Two-electron density-matrix bounds for SiO₂⁺ with Si–O1 at 2.3 Å, (9e, 8o)

The model geometry is linear, with these bond lengths in Å: each Si–O 1.56. From there Si–O1 is set to 2.3 Å, the pieces moving rigidly. H is the Coulomb Hamiltonian of 9 electrons in the 8 natural orbitals of a ²B₂ CASSCF/cc-pVDZ solution, with 10 inner orbitals (8 a₁, 1 b₁, 1 b₂) kept full. This finite model is defined by its integrals in double precision, and its lower bounds say nothing about the continuum.

Orbitals (C2v labels; main atomic weights):
1 (b₁): O1 2pπ
2 (b₁), 3 (b₂): π(Si–O2); O2 2p 78%, Si 3p 20%
4 (a₁): σ(Si–O1); O1 2p 51%, Si 3s 22%
5 (b₂): O1 2pπ
6 (a₁): σ*(Si–O1); O1 2p 47%, Si 3s 32%
7 (b₂): π*(Si–O2); Si 3p 65%, O2 2p 20%, non-valence 15%
8 (b₁): π*(Si–O2); Si 3p 65%, O2 2p 19%, non-valence 15%

The determinant Φ with occupations |22221000⟩ and unpaired spins up lies at −438.1081 hartree. E is H's lowest doublet eigenvalue, in millihartree (mEh) from there, and −E will be called the correlation energy. How closely does each positivity condition bound E, and what does it forbid?

Energy bounds are rounded outwards (lower ones down, upper ones up). The gaps and percentages that follow come from the printed numbers, and are rounded down where marked ≥.

⟨H⟩ is linear in the one- and two-electron density matrices (the moments), so its minimum under conditions that every state obeys is a lower bound, here certified in interval arithmetic. The minimizing moments are called the optimum. With annihilators a, occupations n = a†a and their total N, ⟨B†B⟩ ≥ 0 for any linear combination B of monomials aa (D), a†a† (Q) or a†a (G). For aaa (T1) or a†aa (T2), the three-electron terms cancel in ⟨B†B + BB†⟩ ≥ 0. With S_z = S = 1/2, the sum rules are ⟨X(N↑ − 5)⟩ = ⟨X(N↓ − 4)⟩ = ⟨XS₊⟩ = 0 for X = 1 or a†a. They fix 10 ↑↑, 20 ↑↓ and 6 ↓↓ electron pairs, and 3, 12 and 6 hole pairs. The 840 distinct moments fill blocks of these sizes.
operators | A₁ | A₂ | B₁ | B₂
D, Q, ΔS_z = 0 | 22 | 18 | 12 | 12
D, Q, ΔS_z = ±1 | 7 | 9 | 6 | 6
G, ΔS_z = 0 | 44 | 36 | 24 | 24
G, ΔS_z = ±1 | 22 | 18 | 12 | 12
T1, ΔS_z = ±1/2 | 50 | 54 | 60 | 60
T1, ΔS_z = ±3/2 | 12 | 18 | 13 | 13
T2, ΔS_z = ±1/2 | 166 | 162 | 204 | 204
T2, ΔS_z = ±3/2 | 50 | 54 | 60 | 60

H couples Φ by V = 186 mEh to a function with occupations |22201200⟩ that lies Δ = 420 above it, so those two alone reach about Δ/2 − √(V² + Δ²/4) = −71. Full CI (602 ²B₂ functions) gives a state Ψ with the leading weights |22221000⟩ 0.780, |22201200⟩ 0.113, |22211100⟩ 0.046, |21121011⟩ 0.019, |22021020⟩ 0.013, |20221002⟩ 0.013 and occupations 1.997, 1.941, 1.939, 1.708, 1.000, 0.294, 0.060, 0.060. Another doublet lies only about 5.5 mEh higher, so an optimum may resemble a mixture of states more than Ψ. Ψ proves E ≤ −161.456 and is numerically exact, so a lower bound's gap to that is its own slack. Among cheaper upper bounds, CISD (75 functions) gives −142.9, CISDT (253 functions) gives −147.7 and CISDTQ (469 functions) gives −160.73, with excitations counted by orbital occupations.

In the ladder, Pauli caps each spin orbital at one electron. An eigenvalue is the least value of a condition's mean square over B with coefficients of norm 1, and the last column has those below −10⁻⁵ of the next two conditions, at each optimum.
conditions | E ≥ | gap | gap over −E | seconds | eigenvalues
D | −9235 | 9073.544 | 5620% | 0.3 | Q −3.5, G −16
D+Pauli | −8436 | 8274.544 | 5125% | 0.3 | Q −1.0, G −6.6
DQ | −2093 | 1931.544 | 1196% | 0.4 | G −2.4, T1 −0.50
DG | −227.9 | 66.444 | 41% | 0.5 | Q −0.23, T1 −0.22
DQG | −174.49 | 13.034 | 8.1% | 0.7 | T1 −0.023, T2 −0.042
DQG+T1 | −166.77 | 5.314 | 3.3% | 1.5 | T2 −0.010
DQG+T2 | −162.648 | 1.192 | 0.74% | 7.4 | T1 −0.00050
DQG+T1+T2 | −162.621 | 1.165 | 0.72% | 10 | –

D alone lets orbital 3 [π(Si–O2)] hold 3.49 electrons, and Pauli closes 8.8% of the D gap.

The D+Pauli optimum violates Q, for example on orbital 5 [O1 2pπ]. For B = a†₅↑a†₅↓, B†B = (1−n₅↑)(1−n₅↓) = 1 − n₅↑ − n₅↓ + n₅↑n₅↓ has the rounded mean 0.000 in Ψ, but −0.998 in that optimum. In all, Q closes 77% of the D+Pauli gap. Imposing this inequality alone gives E ≥ −8393, or 0.7% of the gain from Q.

The DQ optimum violates G, for example on orbitals 1 [O1 2pπ] and 7 [π*(Si–O2)]. For B = a†₇↑a₁↓, B†B = n₁↓(1−n₇↑) = n₁↓ − n₁↓n₇↑ has the mean 0.968 in Ψ, but −0.674 in that optimum. In all, G closes 99.3% of the DQ gap. Imposing this inequality alone gains next to nothing. All of G on these 2 orbitals gains next to nothing.

The DG optimum violates Q, for example on orbital 1 [O1 2pπ]. For B = a†₁↑a†₁↓, B†B = (1−n₁↑)(1−n₁↓) = 1 − n₁↑ − n₁↓ + n₁↑n₁↓ has the mean 0.001 in Ψ, but −0.088 in that optimum. In all, Q closes 80% of the DG gap. Imposing this inequality alone gives E ≥ −223.7, or 7.9% of the gain from Q.

The DQG optimum violates T1, for example on orbitals 3 [π(Si–O2)], 4 [σ(Si–O1)] and 7 [π*(Si–O2)]. For B = a₇↑a₄↓a₃↑ (braces are anticommutators), {B†, B} = n₃↑n₄↓n₇↑ + (1−n₃↑)(1−n₄↓)(1−n₇↑) = 1 − n₃↑ − n₄↓ − n₇↑ + n₃↑n₄↓ + n₃↑n₇↑ + n₄↓n₇↑ has the mean 0.001 in Ψ, but −0.010 in that optimum. In all, T1 closes 59% of the DQG gap. Imposing this inequality alone gives E ≥ −174.44, or 0.6% of the gain from T1. All of T1 on these 3 orbitals gives E ≥ −174.17, or 4.1% of that gain.

The DQG optimum violates T2, for example on orbitals 4 [σ(Si–O1)], 5 [O1 2pπ] and 6 [σ*(Si–O1)]. Take B₁ = a†₅↑a₅↓a₄↓ and B₂ = a†₄↑a₆↓a₄↓.
rounded mean of | Ψ | DQG
{B₁†, B₁} = n₄↓(1−n₅↑)n₅↓ + (1−n₄↓)n₅↑(1−n₅↓) = n₅↑ − n₄↓n₅↑ + n₄↓n₅↓ − n₅↑n₅↓ | 0.130 | 0.112
{B₂†, B₂} = (1−n₄↑)n₄↓n₆↓ + n₄↑(1−n₄↓)(1−n₆↓) | 0.033 | 0.015
{B₁†, B₂} = −[n₄↓ + (1−n₄↓)]a†₄↑a†₅↓a₆↓a₅↑ = −a†₄↑a†₅↓a₆↓a₅↑ | −0.063 | −0.061
In the last column the cross term's size exceeds the Cauchy–Schwarz limit √(0.112×0.015) = 0.041. For B = B₁ + 2B₂, ⟨B†B + BB†⟩ = 0.112 + 4×0.015 − 4×0.061 = −0.072, against 0.010 in Ψ. In all, T2 closes 91% of the DQG gap. Imposing this 2×2 block alone gives E ≥ −174.21, or 2.4% of the gain from T2. All of T2 on these 3 orbitals gives E ≥ −173.80, or 5.8% of that gain.

The DQG+T1 optimum violates T2, for example on orbitals 4 [σ(Si–O1)], 5 [O1 2pπ] and 6 [σ*(Si–O1)]. For B = a†₅↑a₆↓a₄↓, {B†, B} = n₄↓(1−n₅↑)n₆↓ + (1−n₄↓)n₅↑(1−n₆↓) = n₅↑ − n₄↓n₅↑ + n₄↓n₆↓ − n₅↑n₆↓ has the mean 0.0007 in Ψ, but −0.0007 in that optimum. In all, T2 closes 78% of the DQG+T1 gap. Imposing this inequality alone gains next to nothing. All of T2 on these 3 orbitals gains next to nothing.

The optima's moments, here and above, are uncertified. In this selection, n with no arrow counts both spins, and S is an orbital's spin.
rounded mean of | Ψ | DQG+T1+T2 | DQG+T1 | DQG | DQ
n₁ | 1.997 | 1.990 | 1.958 | 1.849 | 1.002
n₂ | 1.941 | 1.937 | 1.931 | 1.909 | 1.154
n₃ | 1.939 | 1.936 | 1.929 | 1.906 | 1.182
n₄ | 1.708 | 1.708 | 1.714 | 1.725 | 1.310
n₅ | 1.000 | 1.006 | 1.031 | 1.108 | 1.000
n₆ | 0.294 | 0.296 | 0.301 | 0.357 | 1.191
n₇ | 0.060 | 0.063 | 0.068 | 0.073 | 1.087
n₈ | 0.060 | 0.063 | 0.068 | 0.073 | 1.074
a†₆↑a†₆↓a₄↓a₄↑ | −0.315 | −0.314 | −0.309 | −0.292 | 0.000
a†₇↑a†₇↓a₃↓a₃↑ | −0.126 | −0.128 | −0.132 | −0.138 | 0.000
a†₈↑a†₈↓a₂↓a₂↑ | −0.124 | −0.126 | −0.129 | −0.137 | −0.001
S₅·S₆ | −0.024 | −0.024 | −0.023 | −0.017 | −0.004
S₄·S₅ | −0.024 | −0.024 | −0.024 | −0.024 | 0.001

So −162.621 ≤ E ≤ −161.456. CISD provably holds at least 142.9/174.49 ≥ 81.8% of the correlation energy by DQG, and 142.9/162.621 ≥ 87.8% by DQG+T1+T2.